The anatomy of a DQG certificate for cyclic CH₄OSi with C–O at 2.1 Å, (6e, 6o)

The model geometry is Cs, with these bond lengths in Å: C–O 1.45; Si–C 1.82; Si–O 1.69; C–H1, C–H2 1.09; Si–H3, Si–H4 1.48. Angles: H1–C–Si 122°, H3–Si–C 122°. Dihedrals: O–C–Si–H3 −99°, H1–C–Si–O −101°. From there C–O is set to 2.1 Å, with the other exactly given coordinates fixed. H is the Coulomb Hamiltonian of 6 electrons in the 6 natural orbitals of a ¹A′ CASSCF/cc-pVDZ solution, with 13 inner orbitals (10 a′, 3 a″) kept full. This finite model is defined by its integrals in double precision, and its lower bounds say nothing about the continuum.

Orbitals (Cs labels; main atomic weights):
1 (a′): σ(C–H); H1/H2 1s 43%, C 2s 28%
2 (a″): σ(C–H); C 2p 56%, H1/H2 1s 42%
3 (a′): σ(C–O); O 2p 56%, C 2p 40%
4 (a′): σ*(C–O); C 2p 51%, O 2p 42%
5 (a′): σ*(C–H); H1/H2 1s 53%, C 2s 26%
6 (a″): σ*(C–H); H1/H2 1s 55%, C 2p 40%

The determinant Φ with occupations |222000⟩ lies at −403.8608 hartree. E is H's lowest singlet eigenvalue, in millihartree (mEh) from there, and −E will be called the correlation energy. Which spin and symmetry blocks of the D, Q and G conditions carry the lower bound, and which squares hold its slack?

Energy bounds are rounded outwards (lower ones down, upper ones up). The gaps and percentages that follow come from the printed numbers, except the channels' shares in Φ and Ψ, which are rounded to add up to 100%.

⟨H⟩ is linear in the one- and two-electron density matrices (the moments), so its minimum under conditions that every state obeys is a lower bound, here certified in interval arithmetic. The minimizing moments are called the optimum. With annihilators a, occupations n = a†a and their total N, ⟨B†B⟩ ≥ 0 for any linear combination B of monomials aa (D), a†a† (Q) or a†a (G). For aaa (T1) or a†aa (T2), the three-electron terms cancel in ⟨B†B + BB†⟩ ≥ 0. T2′ is ⟨B†B + CC†⟩ ≥ 0, where C is of type a†aa and B adds single annihilators to it. The moments are spin-invariant, and obey the sum rules ⟨X(N − 6)⟩ = ⟨XS_z⟩ = 0 for X = 1 or a†a. So the 6 electrons form 6 singlet and 9 triplet pairs, as do the 6 holes. The singlet operators are P(p,q) = (a_p↑a_q↓ + a_q↑a_p↓)/√2, P(p,p) = a_p↑a_p↓ and C(p,q) = (a†_p↑a_q↑ + a†_p↓a_q↓)/√2, and the triplets are represented by R(p,q) = a_p↑a_q↑ and M(p,q) = a†_p↑a_q↓. Each condition thus splits into a singlet and a triplet channel, which are matrices with a row for each operator.

Full CI (95 ¹A′ functions) gives a state Ψ with the leading weights |222000⟩ 0.863, |220200⟩ 0.116, |112011⟩ 0.0064, |202002⟩ 0.0037, |022020⟩ 0.0030, |121110⟩ 0.0017 and occupations 1.982, 1.979, 1.760, 0.240, 0.020, 0.019. Ψ proves E ≤ −111.7809 and is numerically exact, so a lower bound's gap to that is its own slack. DQG gives E ≥ −117.02 in 0.09 s, a gap of 5.2391 mEh, or 4.7% of the correlation energy.

The multipliers found write H − L = Σ w B†B, with L the bound and w ≥ 0 in mEh, up to the sum rules and the spin average. So in Φ the squares add up to −L = 117.02 mEh. These are the largest, with the leading terms of each normalized B (all such details are uncertified).
block | terms of B that annihilate Φ | its other terms | w | ⟨B†B⟩ in Φ | product
G singlet A′ | 0.68 C(1,5) − 0.68 C(2,6) − 0.18 C(3,4) + … | −0.11 C(4,3) − 0.10 C(6,2) + 0.09 C(5,1) − 0.06 C(3,3) + 0.03 C(2,2) + … | 1057 | 0.029 | 30.7
G singlet A′ | 0.53 C(3,4) + 0.45 C(4,4) − 0.27 C(5,5) + … | 0.44 C(3,3) − 0.23 C(1,1) − 0.21 C(2,2) + 0.19 C(4,3) + … | 704 | 0.035 | 24.6
G triplet A′ | 0.85 M(3,4) − 0.24 M(4,4) + 0.21 M(1,1) + … | −0.32 M(4,3) + … | 234 | 0.10 | 23.4
G triplet A′ | 0.73 M(2,6) − 0.65 M(1,5) + … | −0.08 M(6,2) + 0.07 M(5,1) − 0.04 M(4,3) + … | 562 | 0.013 | 7.31
That is 74% of the sum.

In Ψ they add up to the gap, and the bound would be exact if every B annihilated Ψ. These are the largest there.
block | terms of B that annihilate Φ | its other terms | w | ⟨B†B⟩ in Ψ | product
G singlet A′ | 0.62 C(1,3) + 0.52 C(4,5) − 0.44 C(3,4) + … | −0.16 C(4,3) + 0.12 C(3,3) − 0.08 C(2,2) − 0.04 C(1,1) + … | 164 | 0.0047 | 0.771
G singlet A″ | 0.53 C(2,1) − 0.53 C(6,5) + 0.43 C(5,6) + … | none above 0.01 | 145 | 0.0036 | 0.522
G singlet A′ | 0.53 C(3,4) + 0.45 C(4,4) − 0.27 C(5,5) + … | 0.44 C(3,3) − 0.23 C(1,1) − 0.21 C(2,2) + 0.19 C(4,3) + … | 704 | 0.00051 | 0.359
G triplet A″ | 0.44 M(1,2) + 0.42 M(2,1) + 0.42 M(2,5) + … | −0.04 M(5,2) + 0.03 M(6,1) + … | 533 | 0.00066 | 0.352
That is 38% of the sum.

Each channel's share of those two sums, over all its squares before rounding, and the bound without it:
channel | rows | in Φ | in Ψ | E ≥ without it | factor on the gap
D singlet | 21 | 4% | 6% | −119.47 | ×1.47
D triplet | 15 | < 1% | 3% | −117.18 | ×1.03
Q singlet | 21 | 11% | 12% | −120.03 | ×1.57
Q triplet | 15 | < 1% | 5% | −117.11 | ×1.02
G singlet | 36 | 55% | 55% | −248.3 | ×26.1
G triplet | 36 | 30% | 19% | −121.90 | ×1.93

Without the G singlet, the optimum violates G, for example on orbitals 1 [σ(C–H)], 3 [σ(C–O)], 4 [σ*(C–O)] and 5 [σ*(C–H)]. Take B₁ = a†₄↑a₃↑, B₂ = a†₃↓a₄↓ and B₃ = a†₁↑a₅↑.
rounded mean of | Ψ | optimum
B₁†B₁ = n₃↑(1−n₄↑) = n₃↑ − n₃↑n₄↑ | 0.879 | 0.873
B₂†B₂ = (1−n₃↓)n₄↓ = n₄↓ − n₃↓n₄↓ | 0.119 | 0.127
B₃†B₃ = (1−n₁↑)n₅↑ = n₅↑ − n₁↑n₅↑ | 0.007 | 0.044
B₁†B₂ = a†₃↑a₄↑a†₃↓a₄↓ = a†₃↑a†₃↓a₄↓a₄↑ | −0.322 | −0.333
B₁†B₃ = a†₃↑a₄↑a†₁↑a₅↑ = −a†₁↑a†₃↑a₅↑a₄↑ | 0.002 | 0.184
B₂†B₃ = a†₄↓a₃↓a†₁↑a₅↑ = −a†₁↑a†₄↓a₅↑a₃↓ | −0.001 | 0.018
For B = B₁ + 2B₂ − 2B₃, the last column gives ⟨B†B⟩ = 0.873 + 4×0.127 + 4×0.044 − 4×0.333 − 4×0.184 − 8×0.018 = −0.655, against 0.095 in Ψ.

Without the G triplet, the optimum violates G, for example on orbitals 1 [σ(C–H)], 3 [σ(C–O)], 4 [σ*(C–O)] and 5 [σ*(C–H)]. Take B₁ = a†₄↑a₃↓, B₂ = a†₃↑a₄↓ and B₃ = a†₁↑a₅↓.
rounded mean of | Ψ | optimum
B₁†B₁ = n₃↓(1−n₄↑) = n₃↓ − n₃↓n₄↑ | 0.879 | 0.879
B₂†B₂ = (1−n₃↑)n₄↓ = n₄↓ − n₃↑n₄↓ | 0.119 | 0.120
B₃†B₃ = (1−n₁↑)n₅↓ = n₅↓ − n₁↑n₅↓ | 0.005 | 0.011
B₁†B₂ = a†₃↓a₄↑a†₃↑a₄↓ = −a†₃↑a†₃↓a₄↓a₄↑ | 0.322 | 0.323
B₁†B₃ = a†₃↓a₄↑a†₁↑a₅↓ = −a†₁↑a†₃↓a₅↓a₄↑ | −0.019 | −0.058
B₂†B₃ = a†₄↓a₃↑a†₁↑a₅↓ = −a†₁↑a†₄↓a₅↓a₃↑ | −0.008 | −0.009
For B = B₁ − 2B₂ + 2B₃, the last column gives ⟨B†B⟩ = 0.879 + 4×0.120 + 4×0.011 − 4×0.323 − 4×0.058 + 8×0.009 = −0.049, against 0.075 in Ψ.

Without the Q singlet, the optimum violates Q, for example on orbitals 1 [σ(C–H)], 3 [σ(C–O)] and 4 [σ*(C–O)]. Take B₁ = a†₄↑a†₄↓, B₂ = a†₃↑a†₃↓ and B₃ = a†₁↑a†₁↓.
rounded mean of | Ψ | optimum
B₁†B₁ = (1−n₄↑)(1−n₄↓) = 1 − n₄↑ − n₄↓ + n₄↑n₄↓ | 0.878 | 0.874
B₂†B₂ = (1−n₃↑)(1−n₃↓) = 1 − n₃↑ − n₃↓ + n₃↑n₃↓ | 0.118 | 0.117
B₃†B₃ = (1−n₁↑)(1−n₁↓) = 1 − n₁↑ − n₁↓ + n₁↑n₁↓ | 0.004 | 0.003
B₁†B₂ = a₄↓a₄↑a†₃↑a†₃↓ = a†₃↑a†₃↓a₄↓a₄↑ | −0.322 | −0.324
B₁†B₃ = a₄↓a₄↑a†₁↑a†₁↓ = a†₁↑a†₁↓a₄↓a₄↑ | −0.013 | −0.064
B₂†B₃ = a₃↓a₃↑a†₁↑a†₁↓ = a†₁↑a†₁↓a₃↓a₃↑ | 0.005 | −0.004
For B = B₁ + 2B₂ + 2B₃, the last column gives ⟨B†B⟩ = 0.874 + 4×0.117 + 4×0.003 − 4×0.324 − 4×0.064 − 8×0.004 = −0.230, against 0.066 in Ψ.

Without the D singlet, the optimum violates D, for example on orbitals 3 [σ(C–O)], 4 [σ*(C–O)] and 6 [σ*(C–H)]. Take B₁ = a₃↓a₃↑, B₂ = a₄↓a₄↑ and B₃ = a₆↓a₆↑.
rounded mean of | Ψ | optimum
B₁†B₁ = n₃↑n₃↓ | 0.879 | 0.877
B₂†B₂ = n₄↑n₄↓ | 0.119 | 0.121
B₃†B₃ = n₆↑n₆↓ | 0.005 | 0.004
B₁†B₂ = a†₃↑a†₃↓a₄↓a₄↑ | −0.322 | −0.325
B₁†B₃ = a†₃↑a†₃↓a₆↓a₆↑ | −0.001 | −0.018
B₂†B₃ = a†₄↑a†₄↓a₆↓a₆↑ | 0.001 | −0.015
For B = B₁ + 2B₂ + 2B₃, the last column gives ⟨B†B⟩ = 0.877 + 4×0.121 + 4×0.004 − 4×0.325 − 4×0.018 − 8×0.015 = −0.115, against 0.091 in Ψ.

Without the D triplet, the optimum violates D, for example on orbitals 1, 2 [σ(C–H)] and 5, 6 [σ*(C–H)]. Take B₁ = a₅↑a₁↑ and B₂ = a₆↑a₂↑.
rounded mean of | Ψ | optimum
B₁†B₁ = n₁↑n₅↑ | 0.0032 | 0.0022
B₂†B₂ = n₂↑n₆↑ | 0.0020 | 0.0011
B₁†B₂ = a†₁↑a†₅↑a₆↑a₂↑ | 0.0022 | 0.0021
In the last column the cross term's size exceeds the Cauchy–Schwarz limit √(0.0022×0.0011) = 0.0016. For B = B₁ − B₂, ⟨B†B⟩ = 0.0022 + 0.0011 − 2×0.0021 = −0.0009, against 0.0008 in Ψ.

Dropping a single symmetry block of G gives these lower bounds, and factors on the gap.
symmetry | rows | singlet | triplet
A′ | 20 | −248.2 (×26.0) | −121.67 (×1.89)
A″ | 16 | −123.07 (×2.15) | −117.84 (×1.16)

Adding three-index channels to DQG, one at a time:
added | rows | E ≥ | gap closed | seconds
T1 doublet | 70 | −112.675 | 83% | 0.1
T1 quartet | 20 | −116.68 | 6.5% | 0.08
T2′ doublet | 222 | −111.8632 | 98% | 0.5
T2′ quartet | 90 | −112.803 | 80% | 0.1
all four | 402 | −111.8619 | 98% | 0.6